A lower bound from overlapping impurity models for a C₁₀H₁₀ cation with one triangle in the Hubbard model

The neutral parent is C₁₀H₁₀, with the SMILES C=CC=CC1=CC1=CC=C. Its 10 carbons, numbered in that order, have one π orbital each, and the 10 bonds are 1–2–…–10 and 5–7. The Hamiltonian is H = −Σ tᵢⱼhᵢⱼ + U Σ nᵢ↑nᵢ↓, where hᵢⱼ = Σσ (c†ᵢσ cⱼσ + h.c.) hops along a bond. The hopping tᵢⱼ is 0.9 on 2–3, 4–5, 5–7, 6–7 and 8–9, and 1.1 on the other bonds, with U = 4.

We bound E₀, the lowest energy of this finite lattice model with nine π electrons, by writing H as small impurity models plus free electrons.

Bounds are rounded outwards (lower ones down, upper ones up). Gaps and their percentages come from the printed numbers.

The Hückel levels are −2.324, −1.658, −1.383, −0.799, −0.267, 0.545, 1.014, 1.286, 1.713 and 1.875, so nine free electrons leave an open shell, with one in the orbital at −0.267. The best determinant found gives −5.856 and a Lanczos vector of spin 1/2 over 52,920 determinants gives E₀ ≤ −7.262. The difference, 1.406, serves as the correlation energy.

Let P be the spin-summed density matrix of free electrons at a temperature τ. For τ = 1, the best of seven tried for single atoms, the chemical potential is −0.27 and the occupations, each rounded from its full value, are 1.77, 1.60, 1.51, 1.26, 1.00, 0.62, 0.44, 0.35, 0.24 and 0.21. In P, atom i is tied to just one other orbital, its bath fᵢ ∝ Σ Pᵢⱼcⱼ over j ≠ i. Since 4n↑n↓ = 2(n − 1)² + 2(n − 1), we take from H, for each atom, the two-orbital piece 2(nᵢ − 1)² − vΣσ(c†ᵢσfᵢσ + h.c.) + a(nᵢ − 1) + b(Σσ f†ᵢσfᵢσ − 1), with fᵢ normalized. What remains has no interaction, and the lowest energies of all the parts add up to a lower bound, although the fᵢ overlap. A piece's lowest energy is taken over all electron numbers. Below, fᵢ is row i of 100P, rounded and without its smallest entries; v, a and b are tuned; and the slack is the piece's mean in the trial state less its bound.

atom | fᵢ ∝ | v | a | b | energy ≥ | slack
1 | 47c₂ − 3c₄ + 2c₃ | 0.46 | 0.82 | 0.24 | −0.3784 | 0.054
2 | 47c₁ + 35c₃ + 2c₄ − 2c₅ | 0.71 | 0.67 | 0.21 | −0.7534 | 0.107
3 | 45c₄ + 35c₂ − 3c₆ + 2c₁ + 2c₅ − 2c₇ | 0.61 | 0.85 | 0.25 | −0.6038 | 0.119
4 | 45c₃ + 34c₅ − 3c₁ + 2c₂ − 2c₈ | 0.57 | 0.76 | 0.13 | −0.5442 | 0.122
5 | 44c₆ + 34c₄ + 34c₇ − 2c₂ + 2c₃ − 2c₉ | 0.74 | 0.86 | 0.01 | −0.8453 | 0.173
6 | 44c₅ + 36c₇ − 3c₃ − 2c₉ | 0.61 | 0.91 | 0.01 | −0.6385 | 0.150
7 | 42c₈ + 36c₆ + 34c₅ − 3c₁₀ − 2c₃ + 2c₉ | 0.75 | 0.8 | 0 | −0.8552 | 0.194
8 | 42c₇ + 36c₉ − 2c₄ + 2c₁₀ | 0.58 | 0.84 | 0.18 | −0.5625 | 0.216
9 | 47c₁₀ + 36c₈ − 2c₅ − 2c₆ + 2c₇ | 0.69 | 0.62 | 0.12 | −0.7237 | 0.104
10 | 47c₉ − 3c₇ + 2c₈ | 0.49 | 0.86 | 0.27 | −0.4236 | 0.087

The 10 pieces add up to at least −6.3286. H's one-body matrix less theirs has eigenvalues e = −1.352, −1.195, −1.023, −0.921, −0.918, −0.917, −0.903, −0.896, −0.699 and −0.586, and the remainder is Σ e(n − 1) over those orbitals, plus (U/2)(9 − 10) = −2. With 9 electrons Σ e(n − 1) is at least −0.491, so E₀ ≥ −2 − 0.491 − 6.3286 = −8.8196. The 10 pieces' slacks add up to 1.326, which is 85% of the 1.5576 between this and the upper bound.

With P unrounded, τ sets how far the baths reach. A piece can also be a bond with its baths (orthogonalized to it and each other), any one-body terms and tuned shares of U. Each bound is found and verified in about 0.2 s for atoms and 1 s for bonds, and gaps are shares of the correlation energy.

τ | neighbours' share of Σ Pᵢⱼ², i ≠ j | E₀ ≥ from 10 atoms | gap | E₀ ≥ from 10 bonds | gap
0.1 | 92% | −9.411 | 153% | −8.076 | 58%
0.2 | 94% | −9.341 | 148% | −8.041 | 55%
0.3 | 95% | −9.210 | 139% | −7.972 | 50%
0.5 | 98% | −8.962 | 121% | −7.833 | 41%
0.7 | 99% | −8.844 | 113% | −7.740 | 34%
1 | 99.6% | −8.802 | 110% | −7.700 | 31%
2 | 99.9% | −8.835 | 112% | −7.761 | 35%

At τ = 1, the 10 connected triples with their baths (up to six orbitals, 29 s) give E₀ ≥ −7.452, a gap of 14%. Without baths, the bounds and gaps are −12.597 (379%) for atoms, −10.178 (207%) for bonds, −8.262 (71%) for triples and −7.673 (29%) for connected sets of four. At best, −7.452 ≤ E₀ ≤ −7.262. At other U, the best of those temperatures give:

U | best determinant | E₀ ≤ | τ | E₀ ≥ from atoms | gap | τ | E₀ ≥ from bonds | gap
0.5 | −11.6018 | −11.6439 | 0.2 | −11.8849 | 572% | 0.2 | −11.7036 | 142%
1 | −10.613 | −10.780 | 0.2 | −11.235 | 272% | 0.3 | −10.918 | 83%
2 | −8.673 | −9.311 | 0.5 | −10.210 | 141% | 0.7 | −9.558 | 39%
8 | −3.646 | −5.255 | 2 | −7.420 | 135% | 2 | −5.993 | 46%